Choosing moments to bound the energy of a C₁₂H₁₂ hydrocarbon with one heptagon in the Hubbard model

The molecule is C₁₂H₁₂, with the SMILES C=CC1=CC=CC=C(C=C)C1=C. Its 12 carbons, numbered in that order, have one π orbital each, and the 12 bonds are 1–2–…–10, 11–12, 3–11 and 8–11. The Hamiltonian is H = −Σ tᵢⱼhᵢⱼ + U Σ nᵢ↑nᵢ↓, where hᵢⱼ = Σσ (c†ᵢσ cⱼσ + h.c.) hops along a bond. The hopping tᵢⱼ is 0.9 on 2–3, 3–11, 4–5, 6–7, 8–9 and 8–11, and 1.1 on the other bonds, with U = 8.

E₀ is the lowest energy of this finite lattice model with 12 π electrons. Which of 11 families of constraints raise a lower bound on it most cheaply?

Bounds are rounded outwards (lower ones down, upper ones up). Unless stated otherwise, gaps and percentages come from the printed numbers.

The Hückel levels are −2.233, −1.692, −1.491, −1.100, −0.883, −0.294, 0.421, 0.762, 1.100, 1.334, 1.921 and 2.157, so 12 free electrons close a shell below a gap of 0.715, at a total of −15.39. With the interaction, the best determinant found, which breaks spin symmetry with |n↑ − n↓| up to 0.96, gives E₀ ≤ −2.798, and a Lanczos vector of spin 0 over 853,776 determinants gives E₀ ≤ −4.148. Their difference, 1.350, serves as the correlation energy.

A ground state makes the matrix ⟨A†B⟩ positive semidefinite for A, B in any list of operators, and has ⟨A†(Σnᵢ − 12)⟩ = 0, so the least ⟨H⟩ under these conditions is a lower bound. The first list has 1, cᵢσ, nᵢ, nᵢ↑nᵢ↓, cᵢ↑cᵢ↓, the spins Sᵢ and their adjoints. Averaging over spin rotations and the symmetry (1↔10, 2↔9, 3↔8, 4↔7, 5↔6) leaves 261 unknown moments, and the bound is −15.349. No state has the optimal moments found. They make atom 11 empty, single and double with probabilities p₀ = 0.000, p₁ = 1.000 and p₂ = 0.000, for which Cauchy–Schwarz limits √(⟨h₃,₁₁⟩² + ⟨h₈,₁₁⟩² + ⟨h₁₁,₁₂⟩²) to √(8p₁)(√p₀ + √p₂) = 0.00, yet they have √(0.674² + 0.674² + 1.746²) = 1.99.

At atom 3 the equations of motion are
  [c₃↑, H] = −0.9c₂↑ − 1.1c₄↑ − 0.9c₁₁↑ + 8n₃↓c₃↑,
  [n₃↓c₃↑, H] = 8n₃↓c₃↑ − 0.9(n₃↓c₂↑ − S⁻₃c₂↓ + c†₂↓c₃↑c₃↓) − 1.1(n₃↓c₄↑ − S⁻₃c₄↓ + c†₄↓c₃↑c₃↓) − 0.9(n₃↓c₁₁↑ − S⁻₃c₁₁↓ + c†₁₁↓c₃↑c₃↓).
They suggest some of these 11 candidates, each taken together with adjoints, spin-rotated images and i ↔ j:
- Hubbard operators: nᵢ↓cᵢ↑ on the 12 atoms
- hops: Σσ c†ᵢσ cⱼσ on the 12 bonds
- singlet pairs: cᵢ↑cⱼ↓ − cᵢ↓cⱼ↑ on the 12 bonds
- spin-dressed electrons: Sᶻᵢcⱼ↑ + S⁻ᵢcⱼ↓ on the 12 bonds
- charge-dressed electrons: nᵢcⱼ↑ on the 12 bonds
- exchange operators: Sᵢ·Sⱼ on the 12 bonds
- distant spin dressings: Sᶻᵢcₖ↑ + S⁻ᵢcₖ↓ on the 15 pairs i, k two bonds apart
- distant pair dressings: c†ₖ↓cᵢ↑cᵢ↓ on the 15 pairs i, k two bonds apart
- two-site density matrices: ρ ⪰ 0 on the 12 bonds
- three-site density matrices: ρ ⪰ 0 on the 15 connected triples
- stationarity conditions: ⟨[H, A†B]⟩ = 0, true of any eigenstate, for A and B of the form cᵢ↑ or nᵢ↓cᵢ↑

Each round tries every candidate left. The table gives the share of the remaining gap that it closes, and in brackets the moments that it adds. Of those that close at least 2% and a third of the round's largest share, the best per added moment is kept. A row ends when its family is kept. We stop after six rounds. Figures for sets whose bounds aren't printed use unrounded values.

candidate | round 1 | round 2 | round 3 | round 4 | round 5 | round 6
Hubbard operators | 91% (103) | 79% (83)
hops | 73% (206) | 54% (193) | 0% (193) | 0% (193) | 1% (147) | 1% (147)
singlet pairs | 78% (110) | 56% (97) | 0% (97) | 0% (97) | 1% (74) | 1% (74)
spin-dressed electrons | 0% (270) | 42% (250) | 62% (370)
charge-dressed electrons | 83% (270) | 63% (250) | 21% (370) | 3% (581) | 8% (490) | 11% (748)
exchange operators | 0% (158) | 0% (158) | 0% (158) | 0% (158) | 0% (120) | 0% (120)
distant spin dressings | 0% (377) | 27% (377) | 22% (495) | 56% (776) | 21% (746)
distant pair dressings | 0.4% (356) | 10% (356) | 1% (491) | 1% (763) | 2% (718) | 3% (1000)
two-site density matrices | 56% (20)
three-site density matrices | 91% (561) | 79% (541) | 38% (518) | 46% (434)
stationarity conditions | 0% (129) | <0.1% (123) | 0.1% (93) | 1% (93) | 6% (77) | 5% (77)

round | added | moments | largest block | seconds for the kept set | E₀ ≥ | gap/correlation energy
1 | two-site density matrices | 281 | 14 | 0.3 | −9.037 | 362%
2 | Hubbard operators | 364 | 14 | 0.3 | −5.188 | 77%
3 | spin-dressed electrons | 734 | 27 | 0.9 | −4.540 | 29%
4 | three-site density matrices | 1168 | 27 | 3.0 | −4.361 | 16%
5 | distant spin dressings | 1914 | 42 | 8.9 | −4.316 | 12%
6 | stationarity conditions | 1991 | 42 | 11 | −4.307 | 12%

The spin-dressed electrons work together with the two-site density matrices: they raise the bound by under 0.001 in round 1, but by 2.048 in round 2. Once the Hubbard operators are in, the gain from three-site density matrices falls from 3.867 to 0.395. Leaving one family out of the final set multiplies its gap by 1.00 (two-site density matrices), 3.0 (Hubbard operators), 2.6 (spin-dressed electrons), 1.07 (three-site density matrices), 1.25 (distant spin dressings) and 1.06 (stationarity conditions).

Here are some uncertified moments of the optima found, beside the symmetry-averaged trial state's. Some spin correlations are left out.

moment | round 1 | round 2 | round 6 | trial state
⟨n₁↑n₁↓⟩ | 0.051 | 0.028 | 0.030 | 0.031
⟨n₂↑n₂↓⟩ | 0.051 | 0.043 | 0.039 | 0.039
⟨n₃↑n₃↓⟩ | 0.051 | 0.052 | 0.047 | 0.045
⟨n₄↑n₄↓⟩ | 0.052 | 0.040 | 0.040 | 0.038
⟨n₅↑n₅↓⟩ | 0.052 | 0.042 | 0.040 | 0.038
⟨h₁₂⟩ | 1.203 | 0.910 | 0.899 | 0.935
⟨h₂₃⟩ | 1.212 | 0.633 | 0.404 | 0.339
⟨h₃₄⟩ | 1.171 | 0.812 | 0.841 | 0.888
⟨h₃,₁₁⟩ | 1.021 | 0.602 | 0.401 | 0.323
⟨h₄₅⟩ | 1.155 | 0.677 | 0.496 | 0.340
⟨S₁·S₂⟩ | – | – | −0.630 | −0.665
⟨S₂·S₃⟩ | – | – | −0.211 | −0.136
⟨S₃·S₄⟩ | – | – | −0.546 | −0.601
⟨S₃·S₁₁⟩ | – | – | −0.166 | −0.114

The mean occupations per one-electron orbital, each rounded on its own, are:

level | round 1 | round 2 | round 6 | trial state
−2.233 | 1.965 | 1.745 | 1.609 | 1.593
−1.692 | 1.820 | 1.646 | 1.558 | 1.538
−1.491 | 1.967 | 1.598 | 1.523 | 1.484
−1.100 | 1.987 | 1.482 | 1.468 | 1.476
−0.883 | 1.884 | 1.404 | 1.415 | 1.394
−0.294 | 1.587 | 1.146 | 1.233 | 1.293
0.421 | 0.437 | 0.795 | 0.727 | 0.662
0.762 | 0.066 | 0.645 | 0.625 | 0.663
1.100 | 0.069 | 0.518 | 0.533 | 0.524
1.334 | 0.038 | 0.446 | 0.499 | 0.521
1.921 | 0.032 | 0.308 | 0.411 | 0.429
2.157 | 0.147 | 0.267 | 0.399 | 0.423

With the multipliers checked in interval arithmetic, the families kept give −4.307 ≤ E₀ ≤ −4.148. For other values of U, here is the bracket with the first list and Hubbard operators, and the share of it that one more family closes.

U | 1 | 2 | 4 | 16
E₀ ≤ | −12.627 | −10.359 | −7.178 | −2.170
E₀ ≥ | −12.780 | −10.823 | −8.110 | −2.890
hops | 0% | 0% | 0% | 0%
singlet pairs | 0% | 0% | 0% | 0%
spin-dressed electrons | 56% | 58% | 59% | 67%
charge-dressed electrons | 24% | 22% | 20% | 18%
exchange operators | 0% | 0% | 0% | 0%
distant spin dressings | 40% | 36% | 30% | 12%
distant pair dressings | 12% | 7% | 3% | 0.1%
two-site density matrices | 0% | 0% | 0% | 0%
three-site density matrices | 13% | 19% | 26% | 47%
stationarity conditions | <0.1% | 0% | 0% | 0%